Handy–Bessis bounds for the well 2x⁸ + 2x⁴

A particle on the whole line has H = p² + V, with V = 2x⁸ + 2x⁴ and ħ = 2m = 1. Bound the lowest level, E₀.

Bounds, including derived ones, are rounded outwards (lower ones down, upper ones up). Widths come from the printed numbers.

The lowest state has no node, so μₜ = ∫xᵗψ dx are the moments of a positive measure. For a test function h, (H − E)h = R with
  R = −h″ + (2x⁸ + 2x⁴ − E)h.
At E = E₀, ∫Rψ dx = 0. Taking h = xᵗ for even t gives
  2μₜ₊₈ + 2μₜ₊₄ − Eμₜ − t(t − 1)μₜ₋₂ = 0
With μ₀ = 1, in terms of E, μ₂, μ₄ and μ₆,
  μ₈ = 0.5E − μ₄
  μ₁₀ = 1 + 0.5Eμ₂ − μ₆
  μ₁₂ = −0.5E + 6μ₂ + μ₄ + 0.5Eμ₄
  μ₁₄ = −1 − 0.5Eμ₂ + 15μ₄ + μ₆ + 0.5Eμ₆
  μ₁₆ = 0.5E + 0.25E² − 6μ₂ − μ₄ − Eμ₄ + 28μ₆

Their Hankel matrix must be positive. For instance,
  μ₄μ₈ − μ₆² = 0.5Eμ₄ − μ₄² − μ₆² ≥ 0
  μ₆μ₁₀ − μ₈² = −0.25E² + Eμ₄ + μ₆ + 0.5Eμ₂μ₆ − μ₄² − μ₆² ≥ 0
Where that fails, some h has R > 0, which the integral above forbids at E₀. At E = 1.4,
  h = x⁴ − 5x² + 6.6
  h″ = 12x² − 10
  R = 2x¹² − 10x¹⁰ + 15.2x⁸ − 10x⁶ + 11.8x⁴ − 5x² + 0.76
R is positive, with minimum 0.14 at x ≈ ±0.512. As h > 0 too, the local energy E + R/h exceeds E, and E₀ > 1.4 (Barta).
At E = 2,
  h = x⁶ − 10x⁴ + 34x² − 34.3
  h″ = 30x⁴ − 120x² + 68
  R = 2x¹⁴ − 20x¹² + 70x¹⁰ − 88.6x⁸ + 66x⁶ − 78.6x⁴ + 52x² + 0.6
R is positive, with minimum 0.60 at x = 0. Here h changes sign at x ≈ ±1.33. Kept only where h < 0, so that hR < 0, the test function is a trial state of energy below E, so E₀ < 2.
The table has the best bounds found as more moments are used, each with an exactly checked h. Diagonalization guides the search for E. The interval's width is relative to the first excitation energy, E₁ − E₀ ≈ 4.60.

moments up to | largest parity block | E₀ | width | seconds
x⁸ | 3 | ≥ −0.1 | — | 0.02
x¹⁰ | 3 | ≥ −0.1 | — | 0.02
x¹² | 4 | ≥ 1.49 | — | 0.03
x¹⁴ | 4 | [1.54, 1.94] | 0.087 | 0.03
x¹⁶ | 5 | [1.54, 1.693] | 0.033 | 0.03
x²⁰ | 6 | [1.662, 1.689] | 0.0059 | 0.04
x²⁴ | 7 | [1.663, 1.6705] | 0.0016 | 0.05
x²⁸ | 8 | [1.66920, 1.6701] | 2.0×10⁻⁴ | 0.04
x³² | 9 | [1.66935, 1.669471] | 2.6×10⁻⁵ | 0.06
x⁴⁰ | 11 | [1.6694276, 1.6694298] | 4.8×10⁻⁷ | 0.1

Any positive factor may multiply both the measure and the test function, which changes the recursion. With moments up to x¹⁴, and factors scaled to the diagonalized state's size:

factor | E₀ | width
exp(−0.5x²) | [1.60, 2.08] | 0.10
exp(−x²) | [1.46, 1.80] | 0.074
exp(−3x²) | [1.60, 2.3] | 0.15
exp(−0.4x⁴) | [1.30, 1.81] | 0.11
exp(−x⁴) | [−270.3, 1.93] | 59
exp(−3x⁴) | ≤ 2.8 | —

With the factor exp(−x²),
  R = −h″ + 4xh′ + (2x⁸ + 2x⁴ − 4x² + 2 − E)h
  2μₜ₊₈ + 2μₜ₊₄ − 4μₜ₊₂ + [2(2t + 1) − E]μₜ − t(t − 1)μₜ₋₂ = 0
At E = 1.64,
  h = x⁸ − 2.5x⁶ − 3x⁴ + 2.8x² + 16.7
  h′ = 8x⁷ − 15x⁵ − 12x³ + 5.6x
  h″ = 56x⁶ − 75x⁴ − 36x² + 5.6
  R = 2x¹⁶ − 5x¹⁴ − 4x¹² − 3.4x¹⁰ + 69.76x⁸ − 99.3x⁶ + 48.12x⁴ − 7.392x² + 0.412
R is positive, with minimum 0.059 at x ≈ ±0.333. Also h > 0, so E₀ > 1.64.
At E = 1.72,
  h = x¹⁰ − 10x⁸ + 22x⁶ + 30x⁴ − 21x² − 146
  h′ = 10x⁹ − 80x⁷ + 132x⁵ + 120x³ − 42x
  h″ = 90x⁸ − 560x⁶ + 660x⁴ + 360x² − 42
  R = 2x¹⁸ − 20x¹⁶ + 46x¹⁴ + 36x¹² + 82.28x¹⁰ − 732.8x⁸ + 932.16x⁶ − 379.6x⁴ + 50.12x² + 1.12
R is positive, with minimum 1.1 at x = 0. Here h changes sign at x ≈ ±1.47, so E₀ < 1.72.

moments up to | E₀ with this factor | width | seconds
x⁸ | ≥ 0.5 | — | 0.02
x¹⁰ | [1.1, 2.9] | 0.39 | 0.03
x¹² | [1.1, 1.80] | 0.15 | 0.03
x¹⁴ | [1.46, 1.80] | 0.074 | 0.03
x¹⁶ | [1.646, 1.80] | 0.033 | 0.04
x²⁰ | [1.649, 1.6726] | 0.0051 | 0.03
x²⁴ | [1.66895, 1.6726] | 7.9×10⁻⁴ | 0.03
x²⁸ | [1.66898, 1.66951] | 1.2×10⁻⁴ | 0.04
x³² | [1.669412, 1.66949] | 1.7×10⁻⁵ | 0.05
x⁴⁰ | [1.66942792, 1.6694295] | 3.4×10⁻⁷ | 0.08

Let E* be the lowest level for odd states. With test functions x exp(−x²) h,
  R = −h″ + (4x − 2x⁻¹)h′ + (2x⁸ + 2x⁴ − 4x² + 6 − E)h
  2μₜ₊₈ + 2μₜ₊₄ − 4μₜ₊₂ + [2(2t + 3) − E]μₜ − t(t + 1)μₜ₋₂ = 0
  μ₈ = −3 + 0.5E + 2μ₂ − μ₄
  μ₁₀ = 3 − 7μ₂ + 0.5Eμ₂ + 2μ₄ − μ₆
  μ₁₂ = 3 − 0.5E + 8μ₂ − 10μ₄ + 0.5Eμ₄ + 2μ₆
At E = 6.14,
  h = x⁸ − x⁶ − 7x⁴ − 0.8x² + 30
  h′ = 8x⁷ − 6x⁵ − 28x³ − 1.6x
  h″ = 56x⁶ − 30x⁴ − 84x² − 1.6
  R = 2x¹⁶ − 2x¹⁴ − 12x¹² − 7.6x¹⁰ + 81.86x⁸ − 69.46x⁶ − 5.82x⁴ + 13.712x² + 0.6
R is positive, with minimum 0.086 at x ≈ ±0.902. Also h > 0, so E* > 6.14.
At E = 6.35,
  h = x¹⁰ − 7x⁸ + 10x⁶ + 13.4x⁴ + 4x² − 75.9
  h′ = 10x⁹ − 56x⁷ + 60x⁵ + 53.6x³ + 8x
  h″ = 90x⁸ − 392x⁶ + 300x⁴ + 160.8x² + 8
  R = 2x¹⁸ − 14x¹⁶ + 22x¹⁴ + 8.8x¹² + 95.65x¹⁰ − 496.55x⁸ + 694.9x⁶ − 378.09x⁴ + 66.2x² + 2.565
R is positive, with minimum 0.063 at x ≈ ±0.744. Here h changes sign at x ≈ ±1.62, so E* < 6.35.
Moments up to x⁴⁰ put E* in [6.2732162, 6.2732199], and E* − E₀ in [4.60378670, 4.60379198].